Proving the ground-state spin of a seven-site cluster with 11 bonds as a site energy varies

The seven sites have one orbital each, and the 11 bonds are 1–2–3–4–5–6, 1–4, 1–5, 1–6, 2–4, 2–5 and 3–7. The Hamiltonian is H = −t Σ hᵢⱼ + U Σ nᵢ↑nᵢ↓, where hᵢⱼ = Σσ (c†ᵢσ cⱼσ + h.c.) hops along a bond. Here t = −1 and U = 4, so energies are in units of |t|.

Let H(λ) be this Hamiltonian with the energy of site 6 lowered by λ. E(S) is the finite model's lowest energy with four electrons and total spin S. Which spin is lowest at each point of 0 ≤ λ ≤ 1?

Lower bounds are rounded down, intervals where the spin is proved are rounded inwards, and those that contain a crossing outwards. Percentages come from the printed intervals.

Values on a grid prove nothing in between, but each E is a minimum of functions linear in λ, and so is concave. It therefore lies above the chord through any two lower bounds, between their points, and below the straight line ⟨H(λ)⟩ of any one trial state, whose slope is that state's occupation of the shifted sites, with a minus sign. The lower bounds below come from verified Cholesky factorizations (the numbers of multiplets are 196 for S = 0 and 210 for S = 1; 0.2 s in all), and the lines from the lowest state at each point, rounded upwards.

λ | E(0) ≥ | line above E(0) | E(1) ≥ | line above E(1) | other spins ≥
0 | −5.2596 | −5.2595 − 0.5434λ | −5.3176 | −5.3175 − 0.3085λ | −5.0982
0.25 | −5.4023 | −5.2526 − 0.5982λ | −5.4036 | −5.3082 − 0.3811λ | −5.2091
0.257 | −5.4065 | −5.2523 − 0.5997λ | −5.4063 | −5.3077 − 0.3832λ | −5.2124
0.5 | −5.5585 | −5.2328 − 0.6512λ | −5.5139 | −5.192 − 0.6436λ | −5.3373
1 | −5.9088 | −5.1615 − 0.7472λ | −5.8648 | −5.1072 − 0.7575λ | −5.6433

The lines above E(0) from λ = 0.5 and 1 meet at λ ≈ 0.74271, at a height of −5.7165. The nearest rival chord, under E(1), is at −5.6842 there and clears both ends too, so S = 0 on that whole interval. Between λ = 0 and 0.25, the chord under E(0) minus the line −5.3175 − 0.3085λ above E(1) goes from 0.0579 to −0.007675, which gives S = 1 from 0 up to 0.220. Between λ = 0.5 and 0.257, the chord under E(1) minus the line −5.2328 − 0.6512λ above E(0) goes from 0.0445 to −0.0061416, which gives S = 0 from 0.5 down to 0.287. The points were chosen one at a time, each near the middle of a long stretch that was still open. Using every interval's chords and the lines from its two ends, they decide this much:

point added | proved | share of the range left open
0 and 1 | S = 1 on (0, 0.16); S = 0 on (0.79, 1) | 63%
0.5 | S = 1 on (0, 0.2); S = 0 on (0.33, 1) | 13%
0.25 | S = 1 on (0, 0.2548); S = 0 on (0.2593, 1) | 0.45%
0.257 | S = 1 on (0, 0.2555); S = 0 on (0.2565, 1) | 0.10%

The triplet and the singlet cross somewhere in 0.2555 ≤ λ ≤ 0.2565. At λ = 0.257 their lines' slopes are −0.3832 and −0.5997, so raising λ favours the singlet.